Gap of a valence-bond solid of spins 3/2 and 1

An infinite chain repeats the sites A, B, C, D, E, F, of spins 3/2, 1, 1, 3/2, 3/2, 3/2. H = Σhᵢ has P(5/2) on AB, P(2) on BC, P(5/2) on CD, P(2) + (1/2)P(3) on DE, P(3) on EF and P(2) + (1/2)P(3) on FA, where P(J) projects two neighbours on total spin J. Bound the bulk gap Δ.

All bounds are rounded outwards (lower ones down, upper ones up). The percentage width comes from the printed bounds, as does the percentage after “at least”, which is rounded down.

The ground state Ω has n = 1, 1, 1, 2, 1, 2 spin-½ singlets on AB, BC, CD, DE, EF, FA, which caps J at 3/2, 1, 3/2, 1, 2, 1, and is unique by the AKLT argument. With x = Sᵢ·Sᵢ₊₁:
AB, CD: J = 1/2, 3/2, 5/2 has x = −5/2, −1, 3/2, so h = (2x + 5)(x + 1)/20
BC: J = 0, 1, 2 has x = −2, −1, 1, so h = (x + 2)(x + 1)/6
DE, FA: J = 0, 1, 2, 3 has x = −15/4, −11/4, −3/4, 9/4, so h = −(4x + 15)(4x + 11)(12x − 31)/3840
EF: J = 0, 1, 2, 3 has x = −15/4, −11/4, −3/4, 9/4, so h = (4x + 15)(4x + 11)(4x + 3)/5760

Upper bounds. The single mode ΣuᵢSᵢᶻΩ is orthogonal to Ω. Sᵢᶻ raises a bond's total spin J by at most 1, so the bond costs K|uᵢ − uᵢ₊₁|², with K the product of the top J's probability, the mean squared matrix element and the first penalty. Correlations are ⟨SᵢᶻSⱼᶻ⟩ = (Sᵢ+1)(Sⱼ+1)/3 times −n/(n+2) for each bond between.
bond | J: probability | squared element | K | −n/(n+2)
AB | 1/2: 4/9, 3/2: 5/9 | 3/2 → 5/2: 3/10 | 1/6 | −1/3
BC | 0: 1/3, 1: 2/3 | 1 → 2: 5/18 | 5/27 | −1/3
CD | 1/2: 4/9, 3/2: 5/9 | 3/2 → 5/2: 3/10 | 1/6 | −1/3
DE | 0: 3/8, 1: 5/8 | 1 → 2: 2/3 | 5/12 | −1/2
EF | 0: 1/6, 1: 5/12, 2: 5/12 | 2 → 3: 7/20 | 7/48 | −1/3
FA | 0: 3/8, 1: 5/8 | 1 → 2: 2/3 | 5/12 | −1/2
For uᵢ = (−1)ⁱ a cell has energy 647/108 and squared norm 19606/969, so Δ ≤ 0.297. Optimizing a plane wave that alters Ω's matrix-product tensors on 1, 2, 3, 4 sites (18, 66, 202, 684 parameters, 3 s) gives Δ ≤ 0.285, 0.2570, 0.2552, 0.25491 at a phase per cell of 0. On 3 sites, waves with Sᶻ = 0, 1, 2 give 0.2552, 0.2552, 0.548.

On three sites the penalized spins of the two bonds overlap by 6j symbols. The lowest sectors of h₁ + h₂ with several states in which both bonds can be penalized:
sites | total spin | bond spins | overlaps | least nonzero level
ABC | 3/2 | 5/2 × 2 | [[√5/10]] | 20E² − 40E + 19 = 0, E = (10 − √5)/10
ABC | 5/2 | 5/2 × 2 | [[√30/10]] | 10E² − 20E + 7 = 0, E = (10 − √30)/10
CDE | 1 | 5/2 × 2 | [[√5/10]] | 20E² − 40E + 19 = 0, E = (10 − √5)/10
CDE | 2 | 5/2 × 2,3 | [[√35/10,√2/10]] | 200E³ − 500E² + 328E − 63 = 0, E = 0.3690
CDE | 3 | 5/2 × 2,3 | [[2√5/5,√5/5]] | 10E² − 25E + 11 = 0, E = (25 − √185)/20
DEF | 3/2 | 2,3 × 3 | [[√35/20], [1/20]] | 800E³ − 2000E² + 1529E − 364 = 0, E = 0.4962
DEF | 5/2 | 2,3 × 3 | [[√10/5], [1/5]] | 50E³ − 125E² + 79E − 14 = 0, E = 0.3121
DEF | 7/2 | 2,3 × 3 | [[√3/2], [1/2]] | 8E² − 20E + 9 = 0, E = (5 − √7)/4
BCD has the same least levels as ABC.
FAB has the same least levels as CDE.
EFA has the same least levels as DEF.
Over all sectors, listed or not, the nonzero levels are at least 0.4522 on ABC and BCD; 0.3689 on CDE and FAB; 0.312 on DEF and EFA. As H² ≥ Σ(hᵢ + hᵢ₊₁)² − Σhᵢ², and h² is at most its largest weight times h, H² ≥ γH holds with γ, set by EF, equal to 0.312 + 0.312 − 1, which is not positive.

Lower bounds. Let εₘ be the least nonzero level of m consecutive terms with open ends. Terms more than 1 apart commute, so their products are ≥ 0, and ‖h‖ ≤ 1. Squaring the block and adding its translates, as Knabe did, then gives Δ ≥ (mεₘ − 1)/(m − 1). Gosset and Mozgunov's weights j(m + 1 − j) on the terms give (28/27)(ε₆ − 3/28) at m = 6. More flexibly, a semidefinite program makes Σᵢⱼhᵢhⱼ/(m − |i − j|) − γΣhᵢ/m + Y⊗1 − 1⊗Y ≥ 0 on the block, where Y acts on the excited states of m − 1 terms, within each total spin. Over all translates Y cancels and only distant products are missing, so H² ≥ γH and Δ ≥ γ.
m | largest matrix | εₘ ≥ | its total spin and sites | Knabe | Gosset–Mozgunov | unknowns in Y | γ | seconds
2 | 4 | 0.3120 | 5/2, DEF | none | none | 8 | fails (≈ −0.22) | 0.07
3 | 11 | 0.2988 | 3/2, CDEF | none | none | 76 | 0.190 | 0.3
4 | 30 | 0.2835 | 2, CDEFA | 0.0446 | 0.0994 | 695 | 0.2499 | 1
5 | 81 | 0.2745 | 2, CDEFAB | 0.0931 | 0.143 | 6494 | 0.25397 | 66
6 | 276 | 0.2722 | 2, BCDEFAB | 0.126 | 0.171 | – | not run | 1

What mattered at m = 4. Each version of that inequality is limited by a worst block state (uncertified), whose products at distance 0, 1, … add up to about the best γ, in units of its energy. With Y = 0 it has 16, 34, 34, 16% of its energy on successive terms (averaged over degenerate states), whereas Y forces equal shares, on average over where the block starts.
version | % of its energy in the leading parts of h | products by distance | γ
Y = 0 | EF(3): 37, DE(2): 23, FA(2): 23, AB(5/2): 7, the rest: 10 | 0.9878, −0.9932, 0.0977, 0.0018 | 0.0940
no products beyond distance 1 | EF(3): 26, DE(2): 20, FA(2): 20, AB(5/2): 11, the rest: 23 | 0.9845, −0.9414 | 0.0430
full | EF(3): 25, DE(2): 20, FA(2): 20, AB(5/2): 13, the rest: 22 | 0.994, −0.835, 0.088, 0.003 | 0.2499

So 0.25397 ≤ Δ ≤ 0.25491, a width of 0.37% of the upper bound. The bound from the best explicit u above is too high by at least 16%.